Weighted Anderson clusters for a spin-(½, ½, 5/2, 1) Heisenberg strip with four sites, one pentagon and one pendant spin per cell

Each cell n ∈ ℤ has spins aₙ, bₙ, cₙ and dₙ of lengths ½, ½, 5/2 and 1 (ħ = 1), and

H = Σₙ [aₙ·bₙ + aₙ·cₙ + cₙ·aₙ₊₁ + bₙ·bₙ₊₁ + cₙ·dₙ].

Bound the ground-state energy per cell, e, by sharing each coupling among its copies in a finite cluster, equally and then optimally.

Gaps come from the printed, rounded bounds.

If the translates of K add up to H, then e is at least K's lowest level. All bounds are verified and rounded outwards. On the consecutive sites b₁, c₁, d₁, a₂, b₂, c₂ (written b₁…c₂), equal shares give

K = a₂·b₂ + a₂·c₂ + c₁·a₂ + b₁·b₂ + c₁·d₁.

The lowest sectors of K begin at −6.032 for total spin 3/2 (22 multiplets), −6.645 for 5/2 (24), −7.2382 for 7/2 (23) and −6.411 for 9/2 (19). So e ≥ −7.239.

On a₁…c₂, equal shares give

K = (1/2) (a₁·b₁ + a₂·b₂ + a₁·c₁ + a₂·c₂) + c₁·a₂ + b₁·b₂ + c₁·d₁.

The lowest sectors of K begin at −5.914 for total spin 1 (36 multiplets), −6.852 for 2 (46), −7.31802 for 3 (47) and −6.559 for 4 (42). So e ≥ −7.319.

The lowest multiplet has ⟨a₁·b₁⟩ = −0.052 and ⟨a₂·b₂⟩ = −0.020; ⟨a₁·c₁⟩ = −1.71 and ⟨a₂·c₂⟩ = −1.18. To first order, moving part of a positive coupling to a copy with a higher mean raises the level. Optimizing and rounding gives

K = 0.4 a₁·b₁ + 0.6 a₂·b₂ + 0.1 a₁·c₁ + 0.9 a₂·c₂ + c₁·a₂ + b₁·b₂ + c₁·d₁.

The lowest sectors of K begin at −6.577 for total spin 2, −7.184 for 3, −7.015 for 4 and −5.952 for 5. So e ≥ −7.184. This cluster's −7.182 in the table below uses the shares before rounding.

Matrix-product states of bond dimension χ give e ≤ −6.320 (χ = 2), −6.603 (χ = 4), −6.767 (χ = 8), −6.781 (χ = 16), −6.784 (χ = 32) and −6.785 (χ = 48). For 8 of the 12 clusters tried, picked by their results, the table has the lower bound with equal shares, that level's total spin, and the bound with optimized shares. A gap is the distance to −6.785 as a fraction of |e| ≈ 6.785.

cluster | spins | states | equal shares | total spin | gap | optimized | gap | time
b₁…c₂ | 6 | 864 | −7.239 | 7/2 | 6.7% | −7.239 | 6.7% | 0.01 s
a₁…c₂ | 7 | 1728 | −7.319 | 3 | 7.9% | −7.182 | 5.9% | 0.06 s
a₁…d₂ | 8 | 5184 | −7.298 | 2 | 7.6% | −7.138 | 5.2% | 0.07 s
b₁…a₃ | 8 | 5184 | −7.361 | 2 | 8.5% | −7.190 | 6.0% | 0.07 s
c₁…b₃ | 8 | 5184 | −7.298 | 2 | 7.6% | −7.138 | 5.2% | 0.09 s
d₁…c₃ | 8 | 5184 | −7.319 | degenerate | 7.9% | −7.182 | 5.9% | 0.08 s
b₁…b₃ | 9 | 10368 | −7.100 | 5/2 | 4.6% | −6.936 | 2.2% | 0.1 s
a₁…b₃ | 10 | 20736 | −7.185 | 2 | 5.9% | −6.924 | 2.0% | 0.4 s

So −6.924 ≤ e ≤ −6.785. The lower bound comes from the row a₁…b₃, whose shares are listed below. On a₁…c₂ optimizing gains 0.137. With the rest kept equal, reweighting aₙ·bₙ alone recovers 0.5% of the unrounded gain; aₙ·cₙ alone, 94% (separate gains need not add up).

On a₁…b₃, the rounded shares below, listed from left to right, prove e ≥ −6.924. At the optimum, some state of the lowest level gives all copies of a term one mean. The means are uncertified.

term | copies' means at equal shares | new shares | common mean at the optimum | trial state
aₙ·bₙ | −0.18, 0.04, −0.18 | 0.13, 0.73, 0.14 | −0.106 | −0.070
aₙ·cₙ | −1.71, −1.40 | 0.07, 0.93 | −1.440 | −1.413
cₙ·aₙ₊₁ | −1.40, −1.71 | 0.93, 0.07 | −1.440 | −1.413
bₙ·bₙ₊₁ | −0.50, −0.50 | 0.5, 0.5 | −0.479 | −0.428
cₙ·dₙ | −3.48, −3.48 | 0.5, 0.5 | −3.459 | −3.462

With coupling J on cₙ·dₙ, the cluster a₁…c₂ has these rounded best shares. The upper bounds use χ ≤ 16.

J | equal-share bound | shares of aₙ·bₙ | aₙ·cₙ | e ≥ | e ≤
0.25 | −4.721 | 0.35, 0.65 | 0.05, 0.95 | −4.589 | −4.217
0.5 | −5.580 | 0.35, 0.65 | 0.05, 0.95 | −5.446 | −5.057
1.5 | −9.064 | 0.4, 0.6 | 0.1, 0.9 | −8.928 | −8.517
2 | −10.812 | 0.4, 0.6 | 0.1, 0.9 | −10.675 | −10.259